The magnetization curve of the spin-½ Ising–Heisenberg J₁–J₂ chain

Each site n ∈ ℤ has a spin Sₙ of length ½ (ħ = 1), and

H = H₀ − h Sᶻ_total, with H₀ = Σₙ [SᶻₙSᶻₙ₊₁ + Sₙ·Sₙ₊₂].

Bound M, the ground state's Sᶻ per site, for h ≥ 0.

Bounds on energies, M and h are rounded outwards (lower ones down, upper ones up). Widths come from the printed bounds.

Let e(h) be the ground-state energy per site. At h = 2, the translates of

K = 0.31 Sᶻ₁Sᶻ₂ + 0.38 Sᶻ₂Sᶻ₃ + 0.31 Sᶻ₃Sᶻ₄ + 0.5 S₁·S₃ + 0.5 S₂·S₄ − 0.47 Sᶻ₁ − 0.53 Sᶻ₂ − 0.53 Sᶻ₃ − 0.47 Sᶻ₄

add up to H. The sectors of K begin at 1.5 for total Sᶻ = −2 (1 state), 0.220 for −1 (4), −0.7581 for 0 (6), −0.7583 for 1 (4) and −0.5 for 2 (1). So e(2) ≥ −0.759.

Below, L ≤ e comes in the same way from clusters of up to eleven spins, with optimized weights. These are separate certificates, which are not printed, and L(2) = −0.685 improves on the bound from K. A matrix-product state with ⟨H₀⟩ ≤ ε and magnetization m (both rounded safely) gives e ≤ U = ε − hm, rounded up. Reversing all spins shows that M ≥ 0 for h > 0. A ground state at h is a trial state at h′, so (h′ − h)M ≤ U(h) − L(h′), and the best h′ on each side gives the last column. A cluster certificate proves M = 0.5 for h > 3.001.

h | ε | m | U | L | proved M
0 | −0.4493 | 0 | −0.4493 | −0.474 | within ±0.068
0.25 | −0.4459 | 0.0273 | −0.4527 | −0.476 | 0 to 0.094
0.5 | −0.4359 | 0.054 | −0.4629 | −0.484 | 0 to 0.13
0.75 | −0.4192 | 0.0807 | −0.4797 | −0.5 | 0.007 to 0.15
1 | −0.3953 | 0.1081 | −0.5034 | −0.523 | 0.03 to 0.18
1.25 | −0.3633 | 0.1364 | −0.5338 | −0.553 | 0.06 to 0.20
1.5 | −0.322 | 0.1666 | −0.5719 | −0.59 | 0.09 to 0.23
1.75 | −0.2707 | 0.1979 | −0.617 | −0.633 | 0.12 to 0.26
2 | −0.2042 | 0.2333 | −0.6708 | −0.685 | 0.16 to 0.30
2.25 | −0.1194 | 0.2732 | −0.7341 | −0.746 | 0.20 to 0.34
2.5 | −0.0092 | 0.3195 | −0.8079 | −0.8182 | 0.24 to 0.37
2.75 | 0.1425 | 0.3772 | −0.8948 | −0.9004 | 0.30 to 0.43
3 | 0.50001 | 0.5 | −0.99999 | −1.00001 | 0.39 to 0.5
3.25 | 0.5 | 0.5 | −1.125 | −1.125 | 0.5

The trial magnetization rises at every step of this grid until it saturates.

At h = 1.5, the rows 1 and 2 give (−0.523 + 0.5719)/0.5 ≤ M ≤ (−0.5719 + 0.685)/0.5. That interval depends on the cluster as follows.

cluster | L(1) | L(2) | M(1.5) | width, as a part of saturation | time
S₁S₂S₃ | −0.75001 | −0.834 | 0 to 0.5 | 100% | 0.04 s
S₁…S₄ | −0.75001 | −0.759 | 0 to 0.38 | 76% | 0.06 s
S₁…S₅ | −0.574 | −0.736 | 0 to 0.33 | 66% | 0.1 s
S₁…S₆ | −0.573 | −0.736 | 0 to 0.33 | 66% | 0.1 s
S₁…S₇ | −0.542 | −0.704 | 0.05 to 0.27 | 44% | 0.2 s
S₁…S₈ | −0.536 | −0.703 | 0.07 to 0.27 | 40% | 0.6 s
S₁…S₉ | −0.535 | −0.69 | 0.07 to 0.24 | 34% | 2 s
S₁…S₁₀ | −0.534 | −0.687 | 0.07 to 0.24 | 34% | 5 s
up to 11 spins | −0.523 | −0.685 | 0.09 to 0.23 | 28% | 7 s

The rounded table can't prove an exactly flat plateau, but it limits how wide one can be. A state of magnetization M has ⟨H₀⟩ ≥ L + hM for every row of the first table. To be a ground state it must lie at or below every trial energy, which is possible only between the fields listed here for chosen values of M.

M | ⟨H₀⟩ ≥ | lowest h | highest h
0 | −0.474 | 0 | (−0.4192 + 0.474)/0.0807 ≤ 0.68
1/6 | −0.34 | (−0.34 + 0.3953)/(1/6 − 0.1081) ≥ 0.94 | (−0.2042 + 0.34)/(0.2333 − 1/6) ≤ 2.04
1/4 | −0.1835 | (−0.1835 + 0.2707)/(0.25 − 0.1979) ≥ 1.67 | (−0.0092 + 0.1835)/(0.3195 − 0.25) ≤ 2.51